A sum of squares for a Heisenberg magnet on an infinite zigzag ladder

Site i has spin sᵢ and spin vector Sᵢ (ħ = 1). H is the sum of h over all shifts of the site numbers by multiples of 2. Enclose the ground-state energy per cell, e₀, for
  (a) h = 2S₁·S₂ + S₁·S₃ + S₂·S₃ + S₂·S₄, with all spins 1/2
  (b) h = 4S₁·S₂ + 3S₁·S₃ + S₂·S₃ + 4S₂·S₄, with all spins 1/2

(a) The aim is to write the energy as a constant plus squares A†A, whose means cannot be negative. Write [i j] for 4Sᵢ·Sⱼ. For spins ½, [i j]² = 3 − 2[i j] and [i j][j k] + [j k][i j] = 2[i k]. H is unchanged by shifts. Average the ground state over them, and write ≃ between operators that then have equal means. Let K = 4h = 2[1 2] + [1 3] + [2 3] + [2 4], and take
  A₁ = [1 3] + [1 4] − [4 5]
    A₁² = 9 − 2[1 3] + 2[3 4] − 2[1 3][4 5] − 2[1 4] − 2[1 5] − 2[4 5] ≃ 9 − 2[1 3] + 2[1 2] − 2[1 3][4 5] − 2[1 4] − 2[1 5] − 2[2 3]
  A₂ = [1 3] − [2 4] + [3 5] + 2[4 5]
    A₂² = 21 − 2[1 3] − 2[1 3][2 4] + 2[1 5] + 4[1 3][4 5] − 2[2 4] − 2[2 4][3 5] − 4[2 5] − 2[3 5] + 4[3 4] − 8[4 5] ≃ 21 − 4[1 3] − 2[1 3][2 4] + 2[1 5] + 4[1 3][4 5] − 2[2 4] − 2[2 4][3 5] − 4[2 5] + 4[1 2] − 8[2 3]
  A₃ = 8 + [1 3] + 2[2 3] + [2 4] + 2[3 4] + [3 5]
    A₃² = 97 + 14[1 3] + 28[2 3] + 22[2 4] + 28[3 4] + 14[3 5] + 4[1 2] + 2[1 3][2 4] + 4[1 4] + 2[1 5] + 4[2 5] + 2[2 4][3 5] + 4[4 5] ≃ 97 + 28[1 3] + 32[2 3] + 22[2 4] + 32[1 2] + 2[1 3][2 4] + 4[1 4] + 2[1 5] + 4[2 5] + 2[2 4][3 5]
Let W = 2A₁² + A₂² + A₃², and compare it with the energy term by term:
operator | coefficient in W | in 20K
[1 2] | 2·2 + 4 + 32 = 40 | 40
[1 3] | 2·(−2) − 4 + 28 = 20 | 20
[2 3] | 2·(−2) − 8 + 32 = 20 | 20
[2 4] | −2 + 22 = 20 | 20
[1 3][4 5] | 2·(−2) + 4 = 0 | 0
[1 4] | 2·(−2) + 4 = 0 | 0
[1 5] | 2·(−2) + 2 + 2 = 0 | 0
[1 3][2 4] | −2 + 2 = 0 | 0
[2 4][3 5] | −2 + 2 = 0 | 0
[2 5] | −4 + 4 = 0 | 0
1 | 2·9 + 21 + 97 = 136 | 0
So 20K ≃ W − 136. As ⟨W⟩ ≥ 0, 4e₀ ≥ −34/5 = −6.8.

For an upper bound, take the state, repeated every two sites, with
  the singlet S₁·S₂ = −3/4
A bond between separate factors of the state gives ⟨Sᵢᶻ⟩⟨Sⱼᶻ⟩. This gives ⟨h⟩ = 2·(−3/4) = −3/2 = −1.5.

Hence −1.7 ≤ e₀ ≤ −1.5, a gap of 13% of the trial energy's depth below the spectrum's mean (at 0). A ring of 12 sites gives −1.573 (uncertified).

(b) Average as before. Let K = 4h = 4[1 2] + 3[1 3] + [2 3] + 4[2 4], and take
  A₁ = 11 + 2[1 3] + 3[3 4] + 2[3 5]
    A₁² = 172 + 36[1 3] + 48[3 4] + 36[3 5] + 12[1 4] + 8[1 5] + 12[4 5] ≃ 172 + 72[1 3] + 48[1 2] + 12[1 4] + 8[1 5] + 12[2 3]
  A₂ = 5 + [2 4] + [3 4] + [4 6]
    A₂² = 34 + 8[2 4] + 8[3 4] + 8[4 6] + 2[2 3] + 2[2 6] + 2[3 6] ≃ 34 + 16[2 4] + 8[1 2] + 2[2 3] + 2[2 6] + 2[1 4]
Let W = A₁² + 6A₂²:
operator | in W | in 24K
[1 2] | 48 + 6·8 = 96 | 96
[1 3] | 72 | 72
[2 3] | 12 + 6·2 = 24 | 24
[2 4] | 6·16 = 96 | 96
[1 4] | 12 + 6·2 = 24 | 0
[1 5] | 8 | 0
[2 6] | 6·2 = 12 | 0
1 | 172 + 6·34 = 376 | 0
So 24K ≃ W − 376 − 24[1 4] − 8[1 5] − 12[2 6]. As ⟨W⟩ ≥ 0 and each bracket is −3 or 1, 4e₀ ≥ (−376 − 24 − 8 − 12)/24 = −35/2 = −17.5.

For an upper bound, take the state, repeated every four sites, with
  S₁ + S₄ (spin 1) and S₂ + S₃ (spin 1) coupled to spin 0, with scalar product −2
In a group of sites at its largest spin p, Sᵢ acts as sᵢ/p times the group's spin, and an inner bond gives sᵢsⱼ. Two cells give e₀ ≤ [4·(−1/2) + 3·(−1/2) + 1/4 + 4·(−1/2) + 4·(−1/2)]/2 = −29/8 = −3.625.

Hence −4.375 ≤ e₀ ≤ −3.625, a gap of 21% of the trial energy's depth below the spectrum's mean (at 0). A ring of 12 sites gives −4.106.